Order of two Bloch levels at Γ in a rhombohedral lattice with space group R3̄m

A particle in the infinite continuum has H = −∇² + V, with

V = −0.2 C₁ + 0.3 C₂
C₁ = cos(x + z) + cos(y − z) + cos(x − y − z)
C₂ = cos(x − 2z) + cos(y + 2z) + cos(x − y + 2z)

The coordinates are the phases bᵢ·r of the conventional cell's reciprocal basis, so ∇² = ∂x² + ∂x∂y + ∂y² + 0.1∂z², with energies in units of ħ²b₁²/2m. Reciprocal vectors G = (h, j, l) have integer entries with j + l − h divisible by 3, and |G|² = h² + hj + j² + 0.1l².

At Bloch vector k = (0, 0, 0), sector A is even under (x, y, z) → (−x + y, y, z) and (−x, −x + y, −z). Sector B is even under (−x + y, y, z), and odd under (y, x, −z). Bound their lowest levels, E_A and E_B, and Δ = E_B − E_A.

Bounds are rounded outwards (lower ones down, upper ones up). Percentages, and bounds on Δ for this V, come from the printed numbers.

Term by term V ≥ −(0.2×3 + 0.3×3) = −1.5, and subdividing the cell proves V ≥ v = −0.951.

Sector A has symmetrized waves of kinetic energy 0, 0.9, 1.1, …, of which nine are needed.

function | kinetic energy t | mean square
f₁ = 1 | 0 | 1
f₂ = cos 3z | 0.9 | 1/2
f₃ = cos(x + z) + cos(y − z) + cos(x − y − z) | 1.1 | 3/2
f₄ = cos(x − 2z) + cos(y + 2z) + cos(x − y + 2z) | 1.4 | 3/2
f₅ = cos(x + 4z) + cos(y − 4z) + cos(x − y − 4z) | 2.6 | 3/2
f₆ = cos(2x − y) + cos(x − 2y) + cos(x + y) | 3 | 3/2
f₇ = [cos(2x − y) + cos(x − 2y) + cos(x + y)] cos 3z | 3.9 | 3/4
f₈ = cos(2x − z) + cos(2y + z) + cos(2x − 2y + z) | 4.1 | 3/2
f₉ = cos(2x − 4z) + cos(2y + 4z) + cos(2x − 2y + 4z) | 5.6 | 3/2

C₁f₁ = f₃
C₂f₁ = f₄
Vf₁ = −0.2 f₃ + 0.3 f₄
C₁f₄ = (3/2) f₂ + f₃ + f₇ + (1/2) f₈
C₂f₄ = (3/2) f₁ + f₅ + f₆ + (1/2) f₉
Vf₄ = 0.45 f₁ − 0.3 f₂ − 0.2 f₃ + 0.3 f₅ + 0.3 f₆ − 0.2 f₇ − 0.1 f₈ + 0.15 f₉

So f₁ has energy θ = 0, and squared couplings (after normalization) w₃ = 0.2²×(3/2) = 0.06 and w₄ = 0.3²×(3/2) = 0.135. Orthogonal to f₁ and f₄, H ≥ t + v ≥ 0.9 − 0.951 = −0.051. So E = −0.211 is a lower bound if the Schur complement of H − E on f₁ and f₄ is nonnegative. Each other function lowers that by at most the product of its couplings over t + v − E, which leaves [[a, b], [b, c]], with
a = 0.211 − 0.06/0.36 ≥ 0.0443
c = 2.4165 − 0.045/0.16 − 0.06/0.36 − 0.135/1.86 − 0.135/2.26 − 0.03/3.16 − 0.015/3.36 − 0.03375/4.86 ≥ 1.8153
|b| = |0.45 − 0.06/0.36| ≤ 0.2834
As a > 0 and ac ≥ b², E_A ≥ −0.211. From above, f₁ + u f₄ has energy (0.9 u + 2.1 u²)/(1 + 1.5 u²), and u = −0.2 gives E_A ≤ −0.090.

Sector B starts at t = 0.9, 1.1, 1.4, …, of which eight are needed.

function | t | mean square
g₁ = sin 3z | 0.9 | 1/2
g₂ = sin(x + z) − sin(y − z) − sin(x − y − z) | 1.1 | 3/2
g₃ = sin(x − 2z) − sin(y + 2z) − sin(x − y + 2z) | 1.4 | 3/2
g₄ = sin(x + 4z) − sin(y − 4z) − sin(x − y − 4z) | 2.6 | 3/2
g₅ = sin(x − 5z) − sin(y + 5z) − sin(x − y + 5z) | 3.5 | 3/2
g₆ = [cos(2x − y) + cos(x − 2y) + cos(x + y)] sin 3z | 3.9 | 3/4
g₇ = sin(2x − z) − sin(2y + z) − sin(2x − 2y + z) | 4.1 | 3/2
g₈ = sin(2x + 2z) − sin(2y − 2z) − sin(2x − 2y − 2z) | 4.4 | 3/2

C₁g₁ = −(1/2) g₃ + (1/2) g₄
C₂g₁ = (1/2) g₂ − (1/2) g₅
Vg₁ = 0.15 g₂ + 0.1 g₃ − 0.1 g₄ − 0.15 g₅
C₁g₂ = −g₃ + (1/2) g₈
C₂g₂ = (3/2) g₁ − g₂ + g₆ + (1/2) g₇
Vg₂ = 0.45 g₁ − 0.3 g₂ + 0.2 g₃ + 0.3 g₆ + 0.15 g₇ − 0.1 g₈

Here θ = 0.9, and w₂ = 0.15²×3 = 0.0675, w₃ = 0.1²×3 = 0.03, w₄ = 0.1²×3 = 0.03 and w₅ = 0.15²×3 = 0.0675. Keeping g₁ and g₂, with E = 0.347 below 1.4 − 0.951:
a = 0.553 − 0.03/0.102 − 0.03/1.302 − 0.0675/2.202 ≥ 0.2051
c = 1.359 − 0.12/0.102 − 0.135/2.602 − 0.0675/2.802 − 0.03/3.102 ≥ 0.0968
|b| = |0.45 − 0.06/0.102| ≤ 0.1383
As a > 0 and ac ≥ b², E_B ≥ 0.347. From above, g₁ + u g₂ has energy (0.9 + 0.9 u + 2.4 u²)/(1 + 3 u²), and u = −0.7 gives E_B ≤ 0.586.

So far 0.437 ≤ Δ ≤ 0.797, which already puts A lower. Now let P project on a sector's n functions of least kinetic energy, listed above or not. Ritz's upper bound ignores the rest. Schur's lower bound keeps the couplings to them, but lowers V to −0.951 among them. Aronszajn's lowers W = V + 0.951 ≥ 0 to WP(PWP)⁻¹PW, and also bounds the second level, which Temple's inequality needs.

sector | n | Ritz (upper) | Schur | Aronszajn | Temple | (upper − best lower)/splitting | time
A | 1 | 0.00 | −0.31 | −0.26 | no bound | 38% | 4 ms
A | 3 | −0.04 | −0.23 | −0.20 | −0.21 | 24% | 4 ms
A | 7 | −0.1244 | −0.1265 | −0.1264 | −0.1319 | 0.30% | 5 ms
A | 16 | −0.125890 | −0.125910 | −0.125909 | −0.126033 | 0.0028% | 6 ms
A | 37 | −0.12590704 | −0.12590706 | −0.12590706 | −0.12590714 | 3.0×10⁻⁶% | 7 ms
B | 1 | 0.90 | 0.05 | 0.13 | no bound | 114% | 5 ms
B | 3 | 0.583 | 0.536 | 0.541 | 0.330 | 6.2% | 4 ms
B | 7 | 0.5577 | 0.5482 | 0.5487 | 0.4912 | 1.3% | 4 ms
B | 16 | 0.550704 | 0.550662 | 0.550662 | 0.549898 | 0.0062% | 5 ms
B | 36 | 0.55066653 | 0.55066650 | 0.55066650 | 0.55066602 | 4.4×10⁻⁶% | 7 ms

Hence 0.67657354 ≤ Δ ≤ 0.67657359, and A is lower. Among all the levels at this k (uncertified), E_A is band 1 and E_B is band 2.

First-order perturbation theory gives Δ = 0.9. Second order gives 0 − 0.06/1.1 − 0.135/1.4 ≈ −0.151 for A, which is provably too low, by about 3.7% of |Δ|. For B it gives 0.9 − 0.0675/0.2 − 0.03/0.5 − 0.03/1.7 − 0.0675/2.6 ≈ 0.459, which is provably too low, by about 14% of |Δ|.

By Hellmann–Feynman, ⟨C⟩ is a level's slope in that term's amplitude. Every term has mean 0 in f₁ and g₁. The means in the converged states are uncertified, and the last column is proved.

term | mean in state A | in state B | Δ without the term
C₁ | 0.31 | 0.12 | [0.656, 0.657]
C₂ | −0.58 | −1.60 | [0.867, 0.868]